Two spin-½ fermions in a double well, in one dimension

Two spin-½ fermions (ħ = m = 1) move in the continuum on the whole line, in the potential v(x) = −3/cosh²(x + 1.25) − 3/cosh²(x − 1.25). They have the softened dipolar repulsion w(r) = 0.5/(r² + 0.5625)^(3/2). E is the lowest singlet, and E′ the lowest triplet.

Bounds, including those on v and orbital energies, are rounded outwards (lower ones down, upper ones up). Gaps come from the printed numbers.

Cutting the line at ±6 with Neumann conditions can only lower E, and v ≥ −0.001 outside. With one or two particles out there, their repulsion dropped and the rest bounded as below, the energy is at least −2.289 − 0.001 = −2.290 or −2 × 0.001 = −0.002. So a lower bound for |x| < 6 holds on the whole line, up to −2.290.

Inside the cuts, orbitals 1 to 4 have energies of at least −2.289, −2.001, −0.834, −0.235. Dropping w gives E ≥ −2 × 2.289 = −4.578.

A preliminary trial state gives E ≤ −4.33. Bazley's inequality w ≥ P[P(w + c)⁻¹P]⁻¹P − c holds for any projection P and shift c > 0. If P keeps the orbital products with energy under the cutoff −4.33 + c, all others stay at or above −4.33, and a finite matrix gives the bound. For the orbitals (1,1) alone, ⟨w⟩ ≈ 0.371 would become 1/1.978 − 0.3 ≈ 0.206 at c = 0.3. The cutoff −4.03 keeps (1,1) and (1,2), where 1/(w + 0.3) ≈ [[1.978, 0], [0, 1.347]]. From unrounded entries and orbital energies, H becomes [[−4.3705, 0], [0, −3.8458]], which gives −4.371. The best trial state's main configurations in the first eight orbitals have these uncertified weights.
orbitals | energy | in that matrix's lowest state | in the best trial state
(1,1) | −2 × 2.289 = −4.578 | 1.0000 | 0.8574
(2,2) | −2 × 2.001 = −4.002 | left out | 0.1359
(1,3) | −2.289 − 0.834 = −3.123 | left out | 0.0051
(3,3) | −2 × 0.834 = −1.668 | left out | 0.0008
(2,4) | −2.001 − 0.235 = −2.236 | left out | 0.0005
all others | – | under 0.0005 | 0.0003

Rayleigh–Ritz with walls at ±6 gives upper bounds, and gaps are relative to w's effect, 0.247.
c | cutoff | Neumann states | lower | upper | gap | time
0.3 | −4.03 | 2 | −4.38 | −4.20 | 73% | 40 ms
2 | −2.33 | 6 | −4.3342 | −4.3256 | 3.5% | 40 ms
3 | −1.33 | 15 | −4.3323 | −4.3293 | 1.2% | 40 ms
5 | 0.67 | 38 | −4.3314 | −4.3303 | 0.45% | 40 ms
10 | 5.67 | 99 | −4.33106 | −4.33090 | 0.065% | 60 ms
30 | 25.67 | 342 | −4.3310116 | −4.3310081 | 0.0014% | 0.16 s
So −4.3310116 ≤ E ≤ −4.3310081. Removing one particle leaves one particle in [−2.28802, −2.28801], costing 2.0429881 to 2.0430016.

The same method encloses the other state.
state | bound without w (inside the cuts) | main orbitals and weight | lower | upper | minus E
lowest triplet | −4.290 | (1,2), over 99% | −4.2243731 | −4.2243705 | [0.1066350, 0.1066411]

Other repulsions give:
w | E | E′ − E
0.05/(r² + 0.5625)^(3/2) | [−4.54047, −4.54045] | [0.25914, 0.25917]
0.125/(r² + 0.5625)^(3/2) | [−4.49265, −4.49264] | [0.22124, 0.22126]
0.25/(r² + 0.5625)^(3/2) | [−4.42631, −4.42629] | [0.17102, 0.17105]
0.75/(r² + 0.5625)^(3/2) | [−4.26577, −4.26576] | [0.07067, 0.07069]